The transverse-field Ising model on a 10-site fragment of the face-centred cubic lattice, at Γ = 1

With Pauli matrices on 10 sites, H = C − Γ Σ Xᵢ and C = Σ J ZᵢZⱼ over 13 bonds:
J = −1 on 1–3, 1–4, 2–3, 2–5, 3–4, 3–5, 3–6, 6–7, 7–8, 7–9, 7–10, 8–9, 8–10
Bound the lowest energy E₀.

Bounds are rounded outwards (lower ones down, upper ones up), and the values g(b) are rounded down before they are summed. Errors come from the printed bounds.

C is least, −13, in 2 configurations, such as all up. So −13 − 10×1 = −23 ≤ E₀ ≤ −13. Give each site half of its bonds' energy, of size at most ½Σ|J|. Xᵢ anticommutes with that, so E₀ ≥ −7×√(1² + 1²) − √(1² + 1.5²) − √(1² + 2²) − √(1² + 2.5²) ≥ −16.631.

No off-diagonal element is positive, so E₀ ≥ min Hψ/ψ over configurations, for any ψ > 0 (Barta). Take ψ = r^(C/2) with r = 0.67. If flipping site i raises C by 2bᵢ, then Hψ/ψ = Σ g(bᵢ) with g(b) = −b/2 − 0.67ᵇ, which is at least −2.636 at b = 5, −2.202 at 4, −1.801 at 3, −1.449 at 2, −1.17 at 1, −1 at 0, −0.993 at −1, −1.228 at −2, −1.825 at −3, −2.963 at −4, −4.907 at −5. The worst configuration at each value of C:
C | configurations | down spins of the worst | Hψ/ψ
−13 | 2 | {} | g(5) + g(4) + g(3) + 7g(2) ≥ −16.782
−11 | 4 | {1…6} | g(5) + g(3) + 7g(2) + g(0) ≥ −15.58
−9 | 18 | {1} | g(4) + 2g(3) + 5g(2) + g(0) + g(−2) ≥ −15.277
−7 | 40 | {8} | g(5) + 6g(2) + 2g(0) + g(−3) ≥ −15.155
−5 | 76 | {7} | g(5) + 4g(2) + g(1) + 3g(0) + g(−4) ≥ −15.565
−3 | 144 | {3} | g(4) + g(3) + 2g(2) + 5g(0) + g(−5) ≥ −16.808
−1 | 188 | {1,2,4,5,6} | g(3) + 3g(2) + 4g(0) + g(−2) + g(−5) ≥ −16.283
1 | 216 | {3,9} | 2g(2) + g(1) + 5g(0) + g(−2) + g(−5) ≥ −15.203
3 | 210 | {3,8} | g(2) + 7g(0) + g(−3) + g(−5) ≥ −15.181
5 | 108 | {3,7} | g(1) + 6g(0) + g(−2) + g(−4) + g(−5) ≥ −16.268
7 | 18 | {3,7,8} | 4g(0) + g(−1) + 4g(−2) + g(−5) ≥ −14.812
So Barta's bound is E₀ ≥ −16.808.

The eigenvector certifies −15.16413 ≤ E₀ ≤ −15.16412. It has mean X ≈ 0.44, and weight ≈ 0.58 on the 2 minima of C. Optimized Barta and Rayleigh bounds, with sizes counted after symmetry, and errors from that upper end relative to the 2.16412 that it gains below −13:
  log ψ ∝ C (1 parameter): −16.786 (75%) and −14.740 (20%)
  a weight per bond (7 parameters): −15.981 (38%) and −14.812 (16%)
  + ZᵢZⱼ at distance 2 (13 parameters): −15.466 (14%) and −15.016 (6.8%)
  + all ZᵢZⱼ (18 parameters): −15.425 (12%) and −15.102 (2.9%)
  + any function of each bᵢ (24 parameters): −15.249 (3.9%) and −15.139 (1.2%)
Minimizing ⟨H⟩ subject only to ⟨O†O⟩ ≥ 0 needs no enumeration. It gives −15.503 (16%; 60 moments) with O spanned by 1 and single Paulis, −15.503 (16%; 110 moments) with bond ZZ too and −15.207 (2.0%; 513 moments, 0.3 s) with all bond strings.

The two simple lower bounds at other fields, each retuned:
Γ | anticommutation ≥ | r | Barta ≥ | E₀ ≤
0.25 | −13.27 | 0.49 | −13.48 | −13.13
3 | −33.01 | 0.8447 | −32.61 | −31.28
10 | −100.97 | 0.9504 | −100.73 | −100.34